Ground state of a quantum graph with one independent loop and five Dirichlet ends

The wires are AB, AC, AF, CD, CF, DE, EG, FH, GI, BO, BO, DO, EO, GO of length 1. On each, the Hamiltonian is −d²/dx². At an end marked O, ψ = 0. At the vertices A to I, ψ is continuous and its outgoing slopes add up to zero. Bound the lowest level λ₁.

Bounds are rounded outwards (lower ones down, upper ones up), and the tabulated energies are rounded up. Gaps come from the printed bounds.

The total length is 14, and cutting FH or GI would isolate a part from O, so rearrangement onto an interval with one free end gives λ₁ ≥ π²/784 ≥ 0.0125.

The torsion function w solves −w″ = 1. Its vertex values, named after the vertices, obey Σ(own − neighbour's)/ℓ = Σℓ/2, summed over a vertex's wires, of lengths ℓ:

6A − 2B − 2C − 2F = 3
−2A + 6B = 3
−2A + 6C − 2D − 2F = 3
−2C + 6D − 2E = 3
−2D + 6E − 2G = 3
−2A − 2C + 6F − 2H = 3
−2E + 6G − 2I = 3
−2F + 2H = 1
−2G + 2I = 1

So (A, B, C, D, E, F, G, H, I) = (900, 391, 936, 535, 396, 1100, 380, 1191, 471)/182.

wire | ℓ | w, with x from the first end | maximum | ∫w | ∫w²
AB | 1 | 450/91 − 209x/91 − x²/2 | 4.945 at A | 3.630 | 13.8304
AC | 1 | 450/91 + 127x/182 − x²/2 | 5.189 at x = 127/182 | 5.127 | 26.2937
AF | 1 | 450/91 + 291x/182 − x²/2 | 6.044 at F | 5.578 | 31.2143
CD | 1 | 36/7 − 155x/91 − x²/2 | 36/7 at C | 4.125 | 17.4178
CF | 1 | 36/7 + 255x/182 − x²/2 | 6.044 at F | 5.677 | 32.2944
DE | 1 | 535/182 − 24x/91 − x²/2 | 2.940 at D | 103/39 | 7.0250
EG | 1 | 198/91 + 75x/182 − x²/2 | 2.261 at x = 75/182 | 2.215 | 4.9092
FH | 1 | 550/91 + x − x²/2 | 6.544 at H | 6.377 | 40.6920
GI | 1 | 190/91 + x − x²/2 | 2.588 at I | 2.421 | 5.8847
BO | 1 | 391/182 − 150x/91 − x²/2 | 2.148 at B | 1.158 | 1.7258
BO | 1 | 391/182 − 150x/91 − x²/2 | 2.148 at B | 1.158 | 1.7258
DO | 1 | 535/182 − 222x/91 − x²/2 | 2.940 at D | 1.553 | 3.1336
EO | 1 | 198/91 − 305x/182 − x²/2 | 2.176 at E | 1.171 | 1.7677
GO | 1 | 190/91 − 289x/182 − x²/2 | 2.088 at G | 1.127 | 1.6355

For a positive function, the least value of −w″/w is a lower bound (Barta), so λ₁ ≥ 1/max w ≥ 0.1528. As a trial state, w gives λ₁ ≤ ∫w/∫w² ≈ 43.96/189.5, at most 0.2320.

A bound on λ₂ comes from the trace of the Green function. Between vertices it is the inverse R of the conductance matrix, and 182R has the lower triangle

A: 165
B: 55 79
C: 117 39 169
D: 45 15 65 95
E: 18 6 26 38 88
F: 141 47 143 55 22 233
G: 9 3 13 19 44 11 113
H: 141 47 143 55 22 233 11 415
I: 9 3 13 19 44 11 113 11 295

Setting ψ = 0 at all vertices lowers no level, and reduces Σ1/λₙ by T = Σℓ(Rᵤᵤ + Rᵤᵥ + Rᵥᵥ)/3 = (299 + 451 + 539 + 329 + 545 + 221 + 245 + 881 + 521 + 79 + 79 + 95 + 88 + 113)/546 = 115/14. It leaves the lowest levels π² and π². So 1/λ₁ ≤ T + 1/π², or λ₁ ≥ 0.1202, and 1/λ₂ ≤ T + 2/π² − 1/0.2320, or λ₂ ≥ 0.243. That barely clears 0.2320.

Grounding one more vertex (ψ = 0 there) gives a lowest level of at most λ₂. The new torsion function peaks at 51/22 for A, 5.266 for B, 57/26 for C, 92/19 for D, 6 for E, 2.303 for F, 6.341 for G, 2.944 for H and 6.447 for I. With C grounded it has A = 18/13, B = 25/26, D = 25/26, E = 18/13, F = 22/13, G = 22/13, H = 57/26, I = 57/26 and peaks at H and at I, so Barta gives λ₂ ≥ 0.456.

With more digits, the energy of w is 43.958/189.55 ≈ 0.23191, and its variance is 14/189.55 − 0.23191² ≈ 0.02008. Temple's bound is 0.23191 − 0.02008/(0.456 − 0.23191), so λ₁ ≥ 0.1423, no better than Barta's 0.1528. Each further step solves −v″ = w and replaces w by v. The table gives its energy and variance, and Temple's bound both with λ₂ ≥ 0.456 and with λ₂ ≥ 0.651, which an exact count of levels proves.

step | upper | variance | lower, with 0.456 | with 0.651 | smaller gap/upper | time so far
1 | 0.23191 | 0.02008 | 0.1423 | 0.1839 | 21% | <1 ms
2 | 0.2141 | 0.000834 | 0.2106 | 0.2121 | 0.93% | 2 ms
3 | 0.212461 | 8.2×10⁻⁵ | 0.21212 | 0.21227 | 0.090% | 5 ms
4 | 0.2122963 | 8.6×10⁻⁶ | 0.212261 | 0.212276 | 0.0096% | 7 ms